The π population of C14 in the isoalloxazine radical anion from density matrices under an energy cap

The isoalloxazine radical anion, C₁₀H₆N₄O₂⁻, has the SMILES O=c1nc2[nH]c3ccccc3nc-2c(=O)[nH]1 when neutral, whose order numbers its heavy atoms. It is held planar, with these (y, z) in Å: O1 (−1.49, 4.71), C2 (−0.88, 3.63), N3 (−1.49, 2.40), C4 (−0.70, 1.33), N5 (−1.35, 0.11), C6 (−0.68, −1.11), C7 (−1.35, −2.33), C8 (−0.63, −3.53), C9 (0.77, −3.50), C10 (1.44, −2.29), C11 (0.76, −1.05), N12 (1.45, 0.12), C13 (0.73, 1.28), C14 (1.42, 2.57), O15 (2.63, 2.76), N16 (0.53, 3.65). Hydrogens lie on the outer bisectors, with N–H = 1.01 Å and C–H = 1.09 Å. Ĥ is the Coulomb Hamiltonian of 5 of its 19 valence π electrons (106 electrons in all are frozen) in 8 orbitals: π₈² π₉² π₁₀¹ of Hartree–Fock (ROHF) in 6-31G, and the lowest 5 of the 6 virtual π combinations closest to the STO-3G space. Its rounded integrals define a finite-basis problem, not the continuum one. Energies are in mEh, with totals counted from E(ROHF) = −749.443 Eh. The spin-averaged Fock levels are π₈ −220 (29% on C7), π₉ −180 (26% on N3), π₁₀ 47 (56% on N12), π₁₁ 310 (22% on C4), π₁₂ 346 (28% on C7), π₁₃ 379 (24% on C14), π₁₄ 408 (37% on C2) and π₁₅ 533. Percentages are uncertified weights of orbitals on atoms and, below, of vectors in excitations i → a of the ROHF determinant (only the largest are listed).

ψ is the lowest of 1008 ²A″ states (in Cs), and A is the π population of C14, the number of electrons in its atomic orbital. Operators are projected on these states. Atomic orbitals are the valence STO-3G functions, projected on all valence π orbitals, inactive ones included, and Löwdin-orthogonalized. Enclose ⟨A⟩ in ψ by semidefinite programs over the 1108 elements of the spin-averaged one- and two-electron density matrices, given the electron number N, the spin S and an upper bound U on the energy. Only the mean of S² is imposed, which is weaker than working in the state of largest S_z. Bounds are rounded outwards. Widths are taken from the printed bounds; other table entries, intermediate steps and diagnostics use unrounded values.

The one-electron matrix of A has the rounded eigenvalues 0 (×7), 0.555, and the frozen electrons add 0.761. Filling the unrounded ones from either end with 3 up spins and 2 down spins gives A₋ = 0.76 ≤ A ≤ A₊ = 1.88. Shell by shell, ROHF gives 0.76139 (frozen electrons) + 2×0.00022 (π₈) + 2×0.00238 (π₉) + 0.02943 (π₁₀) ≈ 0.7960. Every state has ⟨O†O⟩ ≥ 0 for O ~ aa (D), a†a† (Q) and a†a (G), and ⟨O†O + OO†⟩ ≥ 0 for aaa (T1). For O ~ a†a that keep its spin and spatial symmetry, the eigenstate ψ also obeys 28 Brillouin equations ⟨[Ĥ, O]⟩ = 0 (B) and, being the lowest, stability, ⟨[O†, [Ĥ, O]]⟩ ≥ 0 (St). So ⟨A⟩ lies between the extremes of A over all density matrices that pass these tests and have ⟨Ĥ⟩ ≤ U; no gap is needed. With U = −20.55, from full CI, verified dual solutions give these intervals, whose widths are in units of 0.00187, the distance from ROHF's 0.79601 to the uncertified true 0.79788:
conditions | largest block | seconds | energy ≥ | ⟨A⟩ | width
D and occupations ≤ 2 | 36 | 1.4 | −385 | [0.76, 1.46] | 370
DQ | 36 | 2.4 | −69 | [0.76, 0.98] | 120
DQG | 64 | 3.5 | −26.7 | [0.769, 0.846] | 41
DQG + B | 64 | 3.3 | −26.7 | [0.788, 0.818] | 16
DQG + T1 | 168 | 9.3 | −24.8 | [0.773, 0.838] | 35
DQG + T1 + B | 168 | 9.3 | −24.8 | [0.790, 0.815] | 13

B removes 61% of the DQG width. It cannot raise the energy bound, since the relaxed set is closed under orbital rotations. T1 takes the distance from that bound to U from 6.15 to 4.25, for which a square-root law predicts a width of 0.077×√(4.25/6.15) ≈ 0.064; it is 0.065. Keeping occupations between 0 and 2, DQG + B gives [0.77, 0.91] without D, [0.788, 0.821] without Q and [0.76, 0.93] without G.

On states of this N and S, with the squares O†O sorted by O's spin, the DQG certificates read, with rounded multipliers, A − 0.769 ⪰ 0.00153(U − Ĥ) + squares, whose mean in ψ includes 35% from singlet G, 28% from triplet D and 24% from triplet G; and 0.846 − A ⪰ 0.00466(U − Ĥ) + squares, whose mean in ψ includes 36% from singlet G, 23% from singlet D and 20% from triplet G. DQG's extreme one-electron density matrices (uncertified) differ most in:
element | of A | at the minimum | in ψ | at the maximum
π₁₀–π₁₃ | 0.083 | −0.103 | −0.007 | 0.080
π₁₀–π₁₄ | 0.061 | −0.042 | 0.011 | 0.077
π₁₀–π₁₅ | 0.06 | −0.039 | 0.002 | 0.049
π₉–π₁₃ | 0.024 | −0.051 | −0.002 | 0.035
The minimum has |⟨[Ĥ, O]⟩| = 52 for the rotation of π₁₀ into π₁₃, and a violated doublet T1 condition, led by a(π₈) a(π₁₀) a(π₁₂). The maximum has |⟨[Ĥ, O]⟩| = 52 for the rotation of π₁₀ into π₁₃, and a violated doublet T1 condition, led by a(π₁₀) a(π₁₀) a(π₁₂).

Looser caps give these intervals, beside the extremes over genuine states under the same cap:
cap U | all ²A″ states (uncertified) | DQG | DQG + B | DQG + B + St
none | – | [0.76, 1.88] | [0.76, 1.88] | [0.76, 1.52]
0 (ROHF) | [0.76, 0.90] | [0.76, 0.92] | [0.783, 0.855] | [0.783, 0.855]
−20.1 (CISD) | [0.788, 0.809] | [0.768, 0.848] | [0.788, 0.819] | [0.788, 0.819]
−20.55 (full CI) | [0.7966, 0.7992] | [0.769, 0.846] | [0.788, 0.818] | [0.788, 0.818]

Under the ROHF cap, DQG + B gives a narrower interval than perfect knowledge of which density matrices belong to states would. With no cap, B and St leave 68% of DQG's interval, and B alone 100%. Every interval contains the ROHF value, 0.79601, so the direction of the correlation shift is not decided.